Handy–Bessis bounds for the well 0.25 exp(2x) − 3 exp(x) − 4 exp(−x) + exp(−2x)

A particle on the whole line has H = ½p² + V, with V = 0.25 exp(2x) − 3 exp(x) − 4 exp(−x) + exp(−2x) and ħ = m = 1. Bound the lowest level, E₀.

Bounds, including derived ones, are rounded outwards (lower ones down, upper ones up). Widths and widening factors come from the printed numbers.

In z = eˣ the potential is 0.25z² − 3z − 4z⁻¹ + z⁻², and a prime is d/dx = z d/dz. The lowest state has no node, so μₜ = ∫zᵗψ dx are the moments of a positive measure. For a test function h, (H − E)h = R with
  R = −0.5h″ + (0.25z² − 3z − 4z⁻¹ + z⁻² − E)h.
At E = E₀, ∫Rψ dx = 0. Taking h = zᵗ for any integer t gives
  0.25μₜ₊₂ − 3μₜ₊₁ − [0.5t² + E]μₜ − 4μₜ₋₁ + μₜ₋₂ = 0
With μ₀ = 1, in terms of E, μ₁, μ₋₁ and μ₂,
  μ₋₂ = E + 3μ₁ + 4μ₋₁ − 0.25μ₂
  μ₋₃ = 3 + 4E + 11.75μ₁ + 16.5μ₋₁ + Eμ₋₁ − μ₂
  μ₃ = 16 + 2μ₁ + 4Eμ₁ − 4μ₋₁ + 12μ₂
  μ₋₄ = 11.75 + 18E + E² + 53μ₁ + 3Eμ₁ + 77μ₋₁ + 8Eμ₋₁ − 4.5μ₂ − 0.25Eμ₂

Their Hankel matrix must be positive, also when weighted by z. Where that fails, some h has R > 0, which the integral above forbids at E₀. At E = −9.1,
  h = z² − 40z + 460 − 960z⁻¹ + 1000z⁻²
  h″ = 4z² − 40z − 960z⁻¹ + 4000z⁻²
  R = 0.25z⁴ − 13z³ + 242.1z² − 1968z + 7477 − 13136z⁻¹ + 11400z⁻² − 4960z⁻³ + 1000z⁻⁴
R is positive for z > 0, with minimum 1.9 at z ≈ 5.61. As h > 0 too, the local energy E + R/h exceeds E, and E₀ > −9.1 (Barta).
At E = −6.4,
  h = z⁴ − 44z³ + 680z² − 3990z + 6250 − 5000z⁻¹ + 3700z⁻² − 1000z⁻³ + 100z⁻⁴
  h″ = 16z⁴ − 396z³ + 2720z² − 3990z − 5000z⁻¹ + 14800z⁻² − 9000z⁻³ + 1600z⁻⁴
  R = 0.25z⁶ − 14z⁵ + 300.4z⁴ − 3125.1z³ + 16701.5z² − 46305z + 72565 − 69840z⁻¹ + 45555z⁻² − 22000z⁻³ + 7540z⁻⁴ − 1400z⁻⁵ + 100z⁻⁶
R is positive for z > 0, with minimum 30 at z ≈ 8.38. Here h changes sign at z ≈ 1.32 and 10.3. Kept only where h < 0, so that hR < 0, the test function is a trial state of energy below E, so E₀ < −6.4.
The table has the best bounds found as more moments are used, each with an exactly checked h. Diagonalization guides the search for E. The interval's width is relative to the first excitation energy, E₁ − E₀ ≈ 2.41.

moments | matrix size | E₀ | width | seconds
z⁻² to z² | 3 | ≥ −9.7 | — | 0.02
z⁻³ to z³ | 4 | ≥ −9.7 | — | 0.02
z⁻⁴ to z⁴ | 5 | ≥ −9.1 | — | 0.03
z⁻⁵ to z⁵ | 6 | [−8.7, −5.3] | 1.4 | 0.04
z⁻⁶ to z⁶ | 7 | [−8.7, −6.8] | 0.79 | 0.04
z⁻⁷ to z⁷ | 8 | [−8.11, −6.8] | 0.54 | 0.05
z⁻⁸ to z⁸ | 9 | [−8.11, −7.59] | 0.22 | 0.06
z⁻¹⁰ to z¹⁰ | 11 | [−7.97, −7.68] | 0.12 | 0.08
z⁻¹² to z¹² | 13 | [−7.874, −7.810] | 0.027 | 0.1
z⁻¹⁴ to z¹⁴ | 15 | [−7.8613, −7.850] | 0.0047 | 0.2
z⁻¹⁶ to z¹⁶ | 17 | [−7.8601, −7.8542] | 0.0024 | 0.2

With moments from z⁻¹² to z¹²: leaving out the matrix weighted by z widens the interval to [−7.874, −7.78], by a factor of 1.5.

Let E* be the lowest level for V = 0.25 exp(2x) − 3 exp(x) − 2 exp(−x) + exp(−2x). With test functions h,
  R = −0.5h″ + (0.25z² − 3z − 2z⁻¹ + z⁻² − E)h
  0.25μₜ₊₂ − 3μₜ₊₁ − [0.5t² + E]μₜ − 2μₜ₋₁ + μₜ₋₂ = 0
  μ₋₂ = E + 3μ₁ + 2μ₋₁ − 0.25μ₂
  μ₋₃ = 3 + 2E + 5.75μ₁ + 4.5μ₋₁ + Eμ₋₁ − 0.5μ₂
  μ₃ = 8 + 2μ₁ + 4Eμ₁ − 4μ₋₁ + 12μ₂
At E = −8.6,
  h = z² − 40z + 463 − 1060z⁻¹ + 1000z⁻²
  h″ = 4z² − 40z − 1060z⁻¹ + 4000z⁻²
  R = 0.25z⁴ − 13z³ + 242.35z² − 1980z + 7492.8 − 12552z⁻¹ + 9183z⁻² − 3060z⁻³ + 1000z⁻⁴
R is positive for z > 0, with minimum 1.9 at z ≈ 5.78. Also h > 0, so E* > −8.6.
Moments from z⁻¹⁶ to z¹⁶ put E* in [−7.3909, −7.3868], and E* − E₀ in [0.4633, 0.4733].